Temple and Schur bounds for Ni₃Fe as a three-armed star

Site 1 is Fe³⁺ (s = 5/2); sites 2, 3, 4 are Ni²⁺ (s = 1). H = Σ J Sᵢ·Sⱼ over 3 bonds (model values, cm⁻¹):
J = 45 on 1–2, 1–4
J = 36 on 1–3
Bound E(S), the lowest energy of total spin S, and find the ground state's spin.

Bounds are rounded outwards (lower ones down, upper ones up), and the terms of Schur's sum are rounded up. Errors and differences come from the printed numbers.

With S(…) summing spins, H is H₀ = 45 S₁·S(2,3,4) plus V = −9 S₁·S₃. If S(2,4) and S(2,3,4) have spins a and b, H₀ has Kambe's levels ε = −22.5 b(b+1) + 22.5 S(S+1) − 196.875. Also −9 S₁·S₃ ≥ −9×(5/2)×1 = −22.5.

By Weyl, a sector's nth level is at least its nth ε − 22.5; ρ is this bound for n = 2. Its first Kambe state has ⟨H⟩ = η ≥ E, where each bond of V adds J × projection factors × the dot product of the groups it joins. V's squared elements w to other states follow from 6j symbols, and only nonzero ones are listed. Temple gives E ≥ η − Σw/(ρ − η) if η < ρ. The Schur complement gives E ≥ L if L < ρ and Σ w/(ε − 22.5 − L) ≤ η − L.

S = 1/2, 3 multiplets: (a, b) = (2, 3) at ε = −450, (1, 2) at −315, (2, 2) at −315.
  η = −450 − 9×(1/3)×(−10) = −420, and ρ = −337.5.
  To (2, 2) at −315: w = 9²×7/18 = 31.5
  Temple: E ≥ −420 − 31.5/82.5 ≥ −420.382.
  Schur: L = −420.381 works, as 31.5/82.881 ≤ 0.380063 ≤ 0.381.

S = 3/2, 6 multiplets: (a, b) = (2, 3) at ε = −382.5, (1, 2) at −247.5, (2, 2) at −247.5, (0, 1) at −157.5, …
  η = −382.5 − 9×(1/3)×(−17/2) = −357, and ρ = −270.
  To (2, 2) at −247.5: w = 9²×64/45 = 115.2
  Temple: E ≥ −357 − 115.2/87 ≥ −358.325.
  Schur: L = −358.305 works, as 115.2/88.305 ≤ 1.3046 ≤ 1.305.

Diagonalization certifies −420.27209 ≤ E(1/2) ≤ −420.27208. Errors from that upper end, relative to η − E ≈ −420 + 420.27208 = 0.27208, with Schur and Ritz keeping the lowest Kambe states exactly:
  Weyl: ≥ −472.5 (19196%)
  Temple: ≥ −420.382 (40%)
  1 state: ≥ −420.381 (40%), ≤ −420 (100%)
With the true second level, about −304.228, in place of ρ, Temple's formula would give −420 − 31.5/115.772 ≈ −420.27209, an error of <0.01%.

For other spins Weyl gives E(5/2) ≥ −292.5 from (2, 3), E(7/2) ≥ −135 from (2, 3), E(9/2) ≥ 67.5 from (2, 3), and no less for the rest. So S = 1/2 is lowest, by between −358.305 + 420.27208 = 61.96708 and −357 + 420.27209 = 63.27209 cm⁻¹.